Which approximations are provably too low? Two B–S π bonds and one lone pair of the molecule FB=S

The molecule BFS (SMILES FB=S). It lies along z. Bond lengths in Å: B–S 1.60. We keep 6 electrons in 5 localized RHF/6-31G orbitals, and freeze the other 24. Filled in the mean field: 1 = px(F), 2 = πx(B–S), 3 = πy(B–S). Empty: 4 = πx*(B–S), 5 = πy*(B–S).
H = Σ h_pq E_pq + ½ Σ (pq|rs) (E_pq E_rs − δ_qr E_ps), where E_pq = a†_p↑ a_q↑ + a†_p↓ a_q↓. It is defined by these rounded integrals, in millihartree, with h_pq = h_qp and (pq|rs) = (qp|rs) = (rs|pq). Any others are small, and are set to zero.
h11 = −2436, h22 = −1990, h33 = −1989, h44 = −1767, h55 = −1786, h12 = −37, h14 = 57, h24 = −14, h35 = −14
(11|11) = 855, (11|22) = 210, (11|33) = 208, (11|44) = 362, (11|55) = 348, (22|22) = 417, (22|33) = 377, (22|44) = 344, (22|55) = 322, (33|33) = 417, (33|44) = 322, (33|55) = 344, (44|44) = 428, (44|55) = 391, (55|55) = 428
(12|12) = 3, (14|14) = 51, (15|15) = 5, (23|23) = 20, (24|24) = 78, (25|25) = 8, (34|34) = 8, (35|35) = 78, (45|45) = 18
(11|12) = −7, (11|14) = −144, (11|24) = 70, (11|35) = 67, (22|12) = −3, (22|14) = 27, (22|24) = −48, (22|35) = −38, (33|12) = −2, (33|14) = 23, (33|24) = −38, (33|35) = −48, (44|12) = 13, (44|14) = 17, (44|24) = 53, (44|35) = 43, (55|12) = 10, (55|14) = 10, (55|24) = 43, (55|35) = 53
(12|14) = 8, (12|24) = 13, (12|35) = 10, (15|23) = 2, (15|45) = 3, (23|25) = −5, (23|34) = −5, (23|45) = 11, (24|35) = 62, (25|34) = 8, (25|45) = 5, (34|45) = 5

Which of several standard estimates of the lowest singlet level are too high, and which too low? A trial state can show that one is too high, but only a lower bound that one is too low. The answer is for this Hamiltonian, not the real molecule. The exact low levels and their states were computed first, by diagonalization. No proof relies on them, but they were used to pose the problem, and help to choose where to start, which bounds to try or keep and when to stop. A ket such as |2u20d⟩ is the normalized, spin-adapted configuration with those occupations n1, n2, …, where u and d are single electrons that raise and lower the running spin by ½ (Condon–Shortley phases, creators in orbital order). Numbers are shown rounded, so 0.00 need not be exactly zero, and bounds are rounded outwards. Any number whose inputs aren't all shown comes from unrounded values, and a list of the lowest or largest may stop within a tie.

Setting up
E₁ ≤ E₂ ≤ … are the levels of H on the 50 singlet configurations of 6 electrons.
Measure energies from ⟨22200|H|22200⟩ = 2h11 + 2h22 + 2h33 + (11|11) + (22|22) + (33|33) + 4(11|22) + 4(11|33) + 4(22|33) − 2(12|12) − 2(23|23) = −2·2436 − 2·1990 − 2·1989 + 855 + 417 + 417 + 4·210 + 4·208 + 4·377 − 2·3 − 2·20 = −8007. The mean field of |22200⟩, F_pq = h_pq + Σ_r n_r [(pq|rr) − ½(pr|rq)], has F11 = −748, F22 = −422, F33 = −422, F44 = 152, F55 = 151 and F12 = −51, with the rest at most 1 in size.
The lowest diagonal energies:
  |22200⟩ at 0
  ⟨2u20d|H|2u20d⟩ = F55 − F22 − (22|55) + 2(25|25) = 151 + 422 − 322 + 2·8 = 267 (πx → πy*)
  ⟨22ud0|H|22ud0⟩ = F44 − F33 − (33|44) + 2(34|34) = 152 + 422 − 322 + 2·8 = 268 (πy → πx*)
  |22u0d⟩ at 385

The estimates (all computed, from |22200⟩)
  MP2: −24.1
  Epstein–Nesbet second order: −94²/803 − 78²/771 − 78²/773 − … = −35.3
  Davidson's correction: CISD gives −29.48 with the weight 0.965 on |22200⟩, and (2 − 0.965) times that is −30.51
  linearized CCSD: −30.59
  CCSD: −29.11
  CCSD(T): −31.32

A trial state for E₁
Let ψ be the normalized lowest state in a trial space of selected configurations, with the mean μ (an upper bound), the residual r = (H − μ)ψ and the variance σ² = |r|². Select |22200⟩. Then μ = 0.0 and σ² = 28600.

To second order, E₁ ≈ −35. So try to prove E₁ < −24.1, which takes an upper bound on E₁.

Improving the trial state for E₁
Adding a configuration f, with residual r and Δ = H_ff − μ, should lower μ by the second-order gain √(Δ²/4 + r²) − Δ/2 ≈ r²/Δ. Each addition cancels its share of σ², but brings new residuals.
Candidates to add:
  |22002⟩ (πy² → πy*²): r = 78, Δ = 771, gain 7.8, share 21%
  |2uudd⟩ (πx πy → πx* πy*): r = −94, Δ = 803, gain 11, share 31%
  |2udud⟩: r = −70, Δ = 707, gain 6.9, share 17%
  |20220⟩ (πx² → πx*²): r = 78, Δ = 773, gain 7.8, share 21%
  |02220⟩ (px(F)² → πx*²): r = 51, Δ = 1737, gain 1.5, share 9%
This step's goal is to bring the upper bound on E₁ below −24.2. Steps of fewer configurations were tried first, but the best of each size falls short of that. Add all but |02220⟩, the best four of these for μ. Then μ = −25.6 and σ² = 8270.

Hence E₁ ≤ −25.6, which is below −24.1. So MP2 is too high.

To second order, E₁ ≈ −33.0. So try to prove E₁ < −29.11, which takes an upper bound on E₁.

Improving the trial state for E₁
Candidates to add:
  |2u2d0⟩: r = −0.082·141 − 0.080·88 − 0.072·65 − 0.987·1.4 = −24.7, Δ = 412, gain 1.5, share 7%
  |2u0d2⟩ (πx πy² → πx* πy*²): r = −0.080·224 − 0.082·214 − 0.072·115 = −44, Δ = 1409, gain 1.4, share 23%
  |20u2d⟩ (πx² πy → πx*² πy*): r = −0.082·216 − 0.0796·222 − 0.072·114 = −43.6, Δ = 1410, gain 1.35, share 23%
  |02220⟩: r = 0.987·51 − 0.082·3 = 50, Δ = 1763, gain 1.4, share 30%
This step's goal is to bring the upper bound on E₁ below −29.2. Steps of fewer configurations were tried first, but the best of each size falls short of that. Add |2u0d2⟩, |20u2d⟩ and |02220⟩, the best three of these for μ. Then μ = −29.85 and σ² = 1080. Choosing by gain gives μ = −29.9, σ² = 2230.

Hence E₁ ≤ −29.8, which is below −29.11. So CCSD is too high.

To second order, E₁ ≈ −31.9. So try to prove E₁ < −30.51, which takes an upper bound on E₁.

Improving the trial state for E₁
The largest |r| are 21 on |2u2d0⟩, 18 on |22u0d⟩ and 7.2 on |udu2d⟩. Add all above 20, which takes the trial space from eight to nine configurations. Then μ = −30.98 and σ² = 538.

Hence E₁ ≤ −30.9, which is below −30.59. So Davidson's correction and linearized CCSD are too high.

To second order, E₁ ≈ −31.7. So try to prove E₁ > −35.3, which takes a lower bound on E₁.

A lower bound on E₁
Gershgorin's theorem, with positive weights w, comes from a square (w_g c_f ± w_f c_g)² in the amplitudes of each two coupled configurations. Outside a chosen model space, it puts H above the diagonal matrix G_f = H_ff − R_f/w_f, with R_f = Σ |H_fg| w_g over the others outside. If the model space has m configurations, then by min-max level m + 1 is at least the lowest row G_f.
Take an empty model space. Equal weights give:
  |22200⟩: 0 − (93.5 to |2uudd⟩ + 78 to |22002⟩ + 78 to |20220⟩ + 144.8 to 7 others) = −394
  |2u20d⟩: 267 − (97 to |2ud02⟩ + 95 to |202ud⟩ + 51 to |0u22d⟩ + 158 to 10 others) = −134
  |2uudd⟩: 803 − (224 to |2u0d2⟩ + 222 to |20u2d⟩ + 121 to |2udud⟩ + 700 to 14 others) = −464
The other 47 rows are at least −330. So E₁ ≥ −464. No weights can lift every row above a configuration's second-order energy, the lowest root of t = H_ff − Σ H_fg²/(H_gg − t), since each neighbour g needs w_g ≥ |H_fg| w_f/(H_gg − t). The lowest root, for |22200⟩, is t = 0 − 94²/(803 − t) − 78²/(771 − t) − 78²/(773 − t) − … = −34. To reach a target t, start at w = 1 and keep raising each weight to the first whole number above R_f/(H_ff − t).
Try the target t = −35. Six rows fall short, the worst needing 394/35 = 11 for |22200⟩, 696/420 = 1.7 for |22u0d⟩ and 716/421 = 1.7 for |2u2d0⟩. The weights run away, as none can beat −110 (computed), the lowest level outside the model space if every coupling is made negative.

A lower bound on E₂
Bounds on E₂, E₃, E₄ and E₅ were sought with five model spaces from a greedy search, and the one below was picked for a wide gap, favouring fewer states to follow.
Take |22200⟩, |2u2d0⟩ and |22u0d⟩ as the model space.
Take the target t = 150, the best for the fold below of ten that were tried, each raised by bisection as far as limited weights allow. Six rows fall short, the worst needing 401/117 = 3.4 for |2u20d⟩, 279/118 = 2.4 for |22ud0⟩ and 1000/653 = 1.5 for |2uudd⟩. The weights settle at 6 for |2u20d⟩; 5 for |22ud0⟩ and |2uudd⟩; 4 for |2udud⟩; 2 to 3 for 16 more; 1 elsewhere. For example:
  |2u20d⟩: 267 − (97·2 to |2ud02⟩ + 95·2 to |202ud⟩ + 280 to 11 others)/6 = 156
  |22ud0⟩: 268 − (97·2 to |220ud⟩ + 95·2 to |2ud20⟩ + 122 to 10 others)/5 = 167
Let i and j run over a model space, and on the span of the other configurations let H be at least a diagonal matrix with entries b_f > e. Completing the square in their amplitudes folds them into the effective Hamiltonian M_ij = H_ij − Σ_f H_if H_fj/(b_f − e) (Löwdin's partitioning). As H − e has no more negative eigenvalues than M − e, and M falls as e rises, level k is at least the lesser of e and M's k-th eigenvalue.
Fold into |22200⟩, |2u2d0⟩ and |22u0d⟩, with b_f = G_f and e = 80. This e is a round value near the best one, which was found numerically. The largest terms:
  |22002⟩: couplings 78, 0, 144; H_ff = 771, b_f − e = 136
  |2uudd⟩: couplings −94, −88, −86; H_ff = 803, b_f − e = 151
  |2u0d2⟩: couplings 0, 78, 116; H_ff = 1383, b_f − e = 164
  |20220⟩: couplings 78, 141, 0; H_ff = 773, b_f − e = 129
  |20u2d⟩: couplings 0, 116, 78; H_ff = 1384, b_f − e = 163
Then:
  M11 = 0 − 94²/151 − 78²/129 − 78²/136 − … = −182
  M22 = 386 − 141²/129 − 116²/163 − 88²/151 − … = 21
  M33 = 385 − 144²/136 − 116²/164 − 86²/151 − … = 34
  M23 = 113 − 116·78/163 − 78·116/164 − 88·86/151 + … = −74
  M12 = −1 − 78·141/129 − 94·88/151 − 70·65/167 + … = −168
M's lower triangle:
  |22200⟩: −182.3
  |2u2d0⟩: −168.4, 21
  |22u0d⟩: −161.5, −74.3, 34
Its eigenvalues are −358, 102 and 129. So E₂ ≥ 80. If the first level is E and the second is at least β > μ, then ⟨(H − E)(H − β)⟩ ≥ 0 gives Temple's bound E ≥ μ − σ²/(β − μ), whose last term is the loss. With β = 80, E₁ ≥ −30.98 − 538/111 = −35.9.

Improving the trial state for E₁
The largest |r| are 13 on |22u0d⟩, 7.8 on |20022⟩ and 7.4 on |udu2d⟩. This step's goal is to lift the lower bound on E₁ above −35.3. Of the cuts on |r| that were tried (10 and 5), take the highest that meets the goal. Add all above 5, and then any whose new residuals are above it, which takes the trial space from nine to 19 configurations. Then μ = −31.78 and σ² = 46.0. So E₁ ≥ −31.7799 − 46.0/112 = −32.20.

Hence E₁ ≥ −32.2, which is above −35.3. So Epstein–Nesbet second order is too low.

Hence E₁ ≤ −31.77, which is below −31.32. So CCSD(T) is too high.

Result
E₁ lies in [−32.2, −31.77], which bounds each estimate's error:
  MP2, at −24.1: [7.6, 8.1], too high
  Epstein–Nesbet second order, at −35.29: [−3.6, −3.0], too low
  Davidson's correction, at −30.507: [1.26, 1.70], too high
  linearized CCSD, at −30.594: [1.17, 1.61], too high
  CCSD, at −29.111: [2.65, 3.09], too high
  CCSD(T), at −31.319: [0.45, 0.89], too high
Diagonalization gives E₁ = −31.82 (computed).

A second case: two B–S π bonds and three lone pairs of the molecule FB=S with its F–B–S angle at 100°

The molecule BFS (SMILES FB=S), with its F–B–S angle set to 100°. It lies in the xy plane. Bond lengths in Å: B–S 1.60. We keep 10 electrons in 7 localized RHF/def2-SVP orbitals, and freeze the other 20. Filled in the mean field: 1 = sp(F), 2 = p(F), 3 = sp(S), 4 = π(B–S), 5 = πz(B–S). Empty: 6 = πz*(B–S), 7 = π*(B–S).
Now H has these integrals. Only the (pq|pq) of at least 1 and the others of size 10 or more are shown.
h11 = −4921, h22 = −4552, h33 = −3429, h44 = −3233, h55 = −3278, h66 = −2985, h77 = −2877, h12 = 79, h13 = 25, h14 = −23, h17 = 99, h23 = −58, h24 = 36, h27 = −127, h34 = −92, h37 = 37, h47 = 200, h56 = 62
(11|11) = 1009, (11|22) = 817, (11|33) = 185, (11|44) = 241, (11|55) = 232, (11|66) = 325, (11|77) = 279, (22|22) = 884, (22|33) = 199, (22|44) = 264, (22|55) = 253, (22|66) = 351, (22|77) = 312, (33|33) = 574, (33|44) = 371, (33|55) = 406, (33|66) = 287, (33|77) = 314, (44|44) = 402, (44|55) = 370, (44|66) = 336, (44|77) = 370, (55|55) = 429, (55|66) = 343, (55|77) = 333, (66|66) = 434, (66|77) = 384, (77|77) = 424
(12|12) = 106, (14|14) = 1, (15|15) = 1, (16|16) = 13, (17|17) = 6, (23|23) = 2, (24|24) = 4, (25|25) = 1, (26|26) = 4, (27|27) = 16, (34|34) = 39, (35|35) = 52, (36|36) = 24, (37|37) = 33, (45|45) = 21, (46|46) = 20, (47|47) = 101, (56|56) = 69, (57|57) = 10, (67|67) = 20
(11|13) = −10, (11|17) = −25, (11|23) = 10, (11|24) = 15, (11|27) = 71, (11|37) = −12, (11|47) = 19, (11|56) = 41, (22|17) = −30, (22|23) = 13, (22|24) = 11, (22|27) = 70, (22|37) = −13, (22|47) = 25, (22|56) = 47, (33|12) = −12, (33|14) = −11, (33|27) = −15, (33|37) = 11, (33|47) = −102, (33|56) = −92, (44|12) = −15, (44|27) = −15, (44|34) = 13, (44|47) = −30, (44|56) = −19, (55|12) = −13, (55|27) = −13, (55|47) = −45, (55|56) = −46, (66|17) = −11, (66|47) = 49, (66|56) = 54, (77|12) = −11, (77|27) = −14, (77|47) = 50, (77|56) = 29
(12|17) = 16, (24|47) = −10, (34|37) = −34, (35|36) = −33, (37|47) = 10, (45|67) = 12, (46|67) = 10, (47|56) = 62

Which of several standard estimates of the lowest singlet level are too high, and which too low? A trial state can show that one is too high, but only a lower bound that one is too low. Again the exact levels and states were used to pose the problem, and help to choose where to start and when to stop.

Setting up
E₁ ≤ E₂ ≤ … are the levels of H on the 196 singlet configurations of 10 electrons.
Measure energies from ⟨2222200|H|2222200⟩ = −22630. The mean field of |2222200⟩ has F11 = −1070, F22 = −715, F33 = −626, F44 = −404, F55 = −402, F66 = 169, F77 = 173, F13 = 17, F14 = −46, F23 = −27, F24 = 75 and F34 = −54, with the rest at most 2 in size.
The lowest diagonal energies:
  |2222200⟩ at 0
  ⟨2222u0d|H|2222u0d⟩ = F77 − F55 − (55|77) + 2(57|57) = 173 + 402 − 333 + 2·10 = 262 (πz → π*)
  ⟨222u2d0|H|222u2d0⟩ = F66 − F44 − (44|66) + 2(46|46) = 169 + 404 − 336 + 2·20 = 277 (π → πz*)
  |2222ud0⟩ at 366, |222u20d⟩ at 409

The estimates (all computed, from |2222200⟩)
  MP2: −27.0
  Epstein–Nesbet second order: −101²/702 − 94²/779 − 70²/661 − … = −42.0
  Davidson's correction: CISD gives −34.07 with the weight 0.959 on |2222200⟩, and (2 − 0.9586) times that is −35.48
  linearized CCSD: −35.62
  CCSD: −33.85
  CCSD(T): −35.64

A trial state for E₁
Select |2222200⟩. Then μ = 0.0 and σ² = 31800.

To second order, E₁ ≈ −41. So try to prove E₁ < −27, which takes an upper bound on E₁.

Improving the trial state for E₁
Candidates to add:
  |2222020⟩ (πz² → πz*²): r = 69, Δ = 771, gain 6.1, share 15%
  |222uudd⟩ (π πz → πz* π*): r = 93.5, Δ = 779, gain 11, share 27.5%
  |222udud⟩: r = −70, Δ = 661, gain 7.3, share 15%
  |2220220⟩: r = 20, Δ = 678, gain 0.59, share 1%
  |2220202⟩ (π² → π*²): r = 101, Δ = 702, gain 14, share 32%
  |2202202⟩: r = 33, Δ = 1406, gain 0.77, share 3%
This step's goal is to bring the upper bound on E₁ below −27.1. Steps of fewer configurations were tried first, but the best of each size falls short of that. Add all but |2220220⟩ and |2202202⟩, the best four of these for μ. Then μ = −30.0 and σ² = 7470.

Hence E₁ ≤ −30, which is below −27. So MP2 is too high.

To second order, E₁ ≈ −37.1. So try to prove E₁ < −33.85, which takes an upper bound on E₁.

Improving the trial state for E₁
Candidates to add:
  |2222ud0⟩: r = −0.071·143 − 0.077·96 − 0.076·78 + 0.984·1.4 = −22, Δ = 396, gain 1.2, share 6%
  |222u20d⟩: r = −0.121·113 − 0.077·54 − 0.076·38 = −20.7, Δ = 439, gain 0.97, share 6%
  |222u02d⟩ (π πz² → πz*² π*): r = −0.071·243 − 0.077·182 − 0.076·98 = −39, Δ = 1369, gain 1.1, share 20%
  |2220220⟩: r = 0.984·20 − 0.12·20 − 0.071·21 + 0.076·16 + … = 18, Δ = 708, gain 0.46, share 4%
  |2220ud2⟩ (π² πz → πz* π*²): r = −0.077·213 − 0.12·130 − 0.076·100 = −40, Δ = 1257, gain 1.3, share 21%
  |2220022⟩ (π² πz² → πz*² π*²): r = −0.12·69 − 0.077·94 − 0.071·101 − 0.076·70 = −28, Δ = 1821, gain 0.43, share 10%
  |2202202⟩ (sp(S)² → π*²): r = 0.984·33 − 0.12·39 = 27.8, Δ = 1436, gain 0.54, share 10%
This step's goal is to bring the upper bound on E₁ below −34. Steps of fewer configurations were tried first, but the best of each size falls short of that. Add all but |222u20d⟩ and |2220022⟩, the best five of these for μ. Then μ = −34.3 and σ² = 2040. Choosing by gain gives μ = −34.2, σ² = 2390. Choosing by share gives μ = −34.0, σ² = 2260.

Hence E₁ ≤ −34.3, which is below −33.85. So CCSD is too high.

To second order, E₁ ≈ −36. So try to prove E₁ > −42, which takes a lower bound on E₁.

A lower bound on E₁
The bootstrap bounds an operator from below by writing it, at fixed electron number and spin, as a constant plus spin-summed squares |O|² = O†O of combinations of aa, a†a† or a†a (the P, Q and G conditions). Its certificates are checked exactly but not printed. The bootstrap of H itself gives E₁ ≥ −37.

Hence E₁ ≥ −37, which is above −42. So Epstein–Nesbet second order is too low.

To second order, E₁ ≈ −35.9. So try to prove E₁ < −35.48, which takes an upper bound on E₁.

Improving the trial state for E₁
The largest |r| are 20 on |2202220⟩, 15 on |2022202⟩ and 14 on |2220022⟩. Totals above each cut:
  above 20: one configuration, gain 0.26, share 20%
  above 10: six configurations, gain 0.98, share 62%
  above 5: 17 configurations, gain 1.5, share 92%
  above 3: 23 configurations, gain 1.6, share 96%
This step's goal is to bring the upper bound on E₁ below −35.6. Of the cuts on |r| that were tried (20, 10 and 5), take the highest that meets the goal. Add all above 5, and then any whose new residuals are above it, which takes the trial space from 10 to 30 configurations. Then μ = −35.98 and σ² = 134.

Hence E₁ ≤ −35.9, which is below −35.64. So Davidson's correction, linearized CCSD and CCSD(T) are too high.

Result
E₁ lies in [−37, −35.9], which bounds each estimate's error:
  MP2, at −26.99: [8.9, 10.1], too high
  Epstein–Nesbet second order, at −41.996: [−6.1, −4.9], too low
  Davidson's correction, at −35.477: [0.42, 1.53], too high
  linearized CCSD, at −35.621: [0.27, 1.38], too high
  CCSD, at −33.846: [2.05, 3.16], too high
  CCSD(T), at −35.637: [0.26, 1.37], too high
Diagonalization gives E₁ = −36.08 (computed).